The dipole moment μ_z of chlorosilane from energy bounds alone

Chlorosilane, H₃SiCl, has Si–Cl in that order along the threefold axis z, and one H in the yz plane. It has Si–H = 1.49 Å, Si–Cl = 2.08 Å and ∠HSiCl = 109°. Ĥ is the Coulomb Hamiltonian of 14 electrons (20 more are frozen) in 9 orbitals: 7a₁² 8a₁² 3e⁴ 9a₁² 4e⁴ of Hartree–Fock (RHF) in cc-pVDZ, and the lowest 2 of the 4 virtual combinations closest to the STO-3G space. Its rounded integrals define a finite-basis problem, not the continuum one. Energies are in mEh, with totals counted from E(RHF) = −750.222 Eh. The Fock levels are 7a₁ −1095 (90% on Cl), 8a₁ −733 (50% on Si), 3e −527 (41% on H), 9a₁ −526 (67% on Cl), 4e −450 (71% on Cl), 10a₁ 288 (67% on Si) and 11a₁ 426 (54% on Si). Percentages are uncertified weights of orbitals on sets of like atoms and, below, of vectors in excitations i → a of the RHF determinant (only the largest are listed).

ψ is the lowest of 302 ¹A′ states (in Cs), and A is the dipole moment μ_z, Σqz over all charges q, about the centre of nuclear charge (in D). Operators are projected on these states. Enclose ⟨A⟩ in ψ from the concavity of the lowest energy of Ĥ + λA, using a sharp floor under the second level and these trial states, found anew at each λ in fixed orbitals: Ritz vectors in the Hartree–Fock determinant's Krylov spaces. Bounds are rounded outwards. Widths are taken from the printed bounds; other table entries, intermediate steps and diagnostics use unrounded values.

As exceptions, the worked example's bounds on ⟨A⟩, its δ, each λ* and ratios quoted in the text come from the printed numbers. The Ritz bound U is rounded up, and Temple's L down.

Shell by shell, RHF gives −4.113 (frozen electrons) − 2×4.252 (7a₁) + 2×4.292 (8a₁) + 4×3.032 (3e) − 2×2.039 (9a₁) − 4×1.432 (4e) ≈ −1.71. A's spectrum lies between A₋ = −14.4 and A₊ = 40.8. With ψ as a trial state, the lowest ¹A′ level of Ĥ + λ(A + 1.7) obeys E₀(λ) ≤ E₀(0) + λ(⟨A⟩ + 1.7). So ⟨A⟩ is enclosed by a Ritz bound U ≥ E₀(0) and Temple's L = E − σ²/(β − E) ≤ E₀(±λ), where E and σ are a trial state's mean energy and spread. β is the second level (at λ = 0, 90% 4e → 10a₁) rounded down, and is proved by an untimed Cholesky factorization after lifting the lowest state. λ is in mEh per D.

Krylov 4 (4 functions) has U = −15.253. At λ = 2, L = −15.1459 − 6.7948²/(407 + 15.1459) ≈ −15.256, so ⟨A⟩ ≥ −1.7 + (−15.256 + 15.253)/2 ≈ −1.71. At λ = −2, L = −15.7004 − 10.748²/(391 + 15.7004) ≈ −15.985, so ⟨A⟩ ≤ −1.7 + (−15.253 + 15.985)/2 ≈ −1.33.
λ | E | σ | β | L | ⟨A⟩
−10 | −21.145 | 20.2 | 352 | −22.241 | ≤ −1.00
−5 | −17.041 | 15.0 | 377 | −17.610 | ≤ −1.22
−2 | −15.700 | 10.7 | 391 | −15.985 | ≤ −1.33
−1 | −15.434 | 9.37 | 395 | −15.648 | ≤ −1.30
−0.5 | −15.333 | 8.73 | 398 | −15.518 | ≤ −1.17
0 | −15.254 | 8.16 | 400 | −15.415 | –
0.5 | −15.196 | 7.66 | 402 | −15.337 | ≥ −1.87
1 | −15.159 | 7.25 | 404 | −15.284 | ≥ −1.74
2 | −15.146 | 6.79 | 407 | −15.256 | ≥ −1.71
5 | −15.594 | 8.70 | 416 | −15.769 | ≥ −1.81
10 | −18.005 | 17.1 | 418 | −18.679 | ≥ −2.05

Summed over excited states, the uncertified curvature −E₀″(0) is χ = 2×4.93²/559 (95% 9a₁ → 10a₁) + … ≈ 0.0898. If the uncertainty δ = U − L(0) = 0.162 and χ stayed constant, ±λ would give a width of 2δ/λ + χλ, which is least, 0.34, at λ* = √(0.324/0.0898) ≈ 1.9. Of the actual 0.38, rounding aside, about 49% comes from curvature, 38% from the errors of L and the rest from the error of U. Upper bounds E cannot replace L: doing so at λ = ±0.2 would claim [−1.5713, −1.5543], and miss the true −1.5464.

For each trial space, trying round λ in a range set by λ*, the excitation gap and A's spread, and with the width in units of 0.165, the distance from RHF's −1.711 to the uncertified true −1.546:
trial | dimension | ms each | δ | λ* | best λ tried | lower | upper | width
RHF | 1 | <0.1 | 56 | 35 | ±20 | −7 | 4 | 67
Krylov 2 | 2 | 0.1 | 3.5 | 8.8 | ±10 | −2.5 | −0.4 | 13
Krylov 4 | 4 | 0.2 | 0.16 | 1.9 | ±2 | −1.71 | −1.33 | 2.3
Krylov 6 | 6 | 0.3 | 0.014 | 0.56 | ±0.5 | −1.592 | −1.492 | 0.61
Krylov 8 | 8 | 0.4 | 0.00091 | 0.14 | ±0.2 | −1.560 | −1.532 | 0.17

From Krylov 4 to Krylov 8, δ shrinks 180-fold and the width 14-fold. The RHF value, −1.7109, is first excluded by Krylov 4, and Krylov 8 proves that correlation in this space raises ⟨A⟩ by 0.150 to 0.179 D. ⟨A⟩ is negative, as Krylov 2 is the first to prove. Of the uncertified shift, 0.165, changes of occupation (chiefly 8a₁ −0.004, 3e −0.004, 9a₁ −0.010, 10a₁ +0.013 and 11a₁ +0.009) supply 0.081. The other 0.084 is off-diagonal, A_pq times the density matrix, with its largest terms from 9a₁–10a₁ (2×3.67×0.0158 ≈ 0.12) and 3e–4e (4×5.22×(−0.00154) ≈ −0.032).

Varying Si–Cl, with new orbitals but λ kept near its best value above, Krylov 8 gives:
Si–Cl | RHF value | β − U | δ | λ | lower | upper
1.80 Å | −0.21 | 564 | 0.00017 | ±0.1 | −0.1484 | −0.1395
2.08 Å | −1.71 | 415 | 0.00091 | ±0.2 | −1.560 | −1.532
2.40 Å | −3.35 | 281 | 0.0073 | ±0.2 | −3.00 | −2.89
2.80 Å | −5.33 | 175 | 0.047 | ±0.5 | −4.52 | −4.18
3.30 Å | −7.72 | 105 | 0.26 | ±1 | −6.1 | −4.9

So ⟨A⟩ falls at each step from 1.80 Å to 3.30 Å.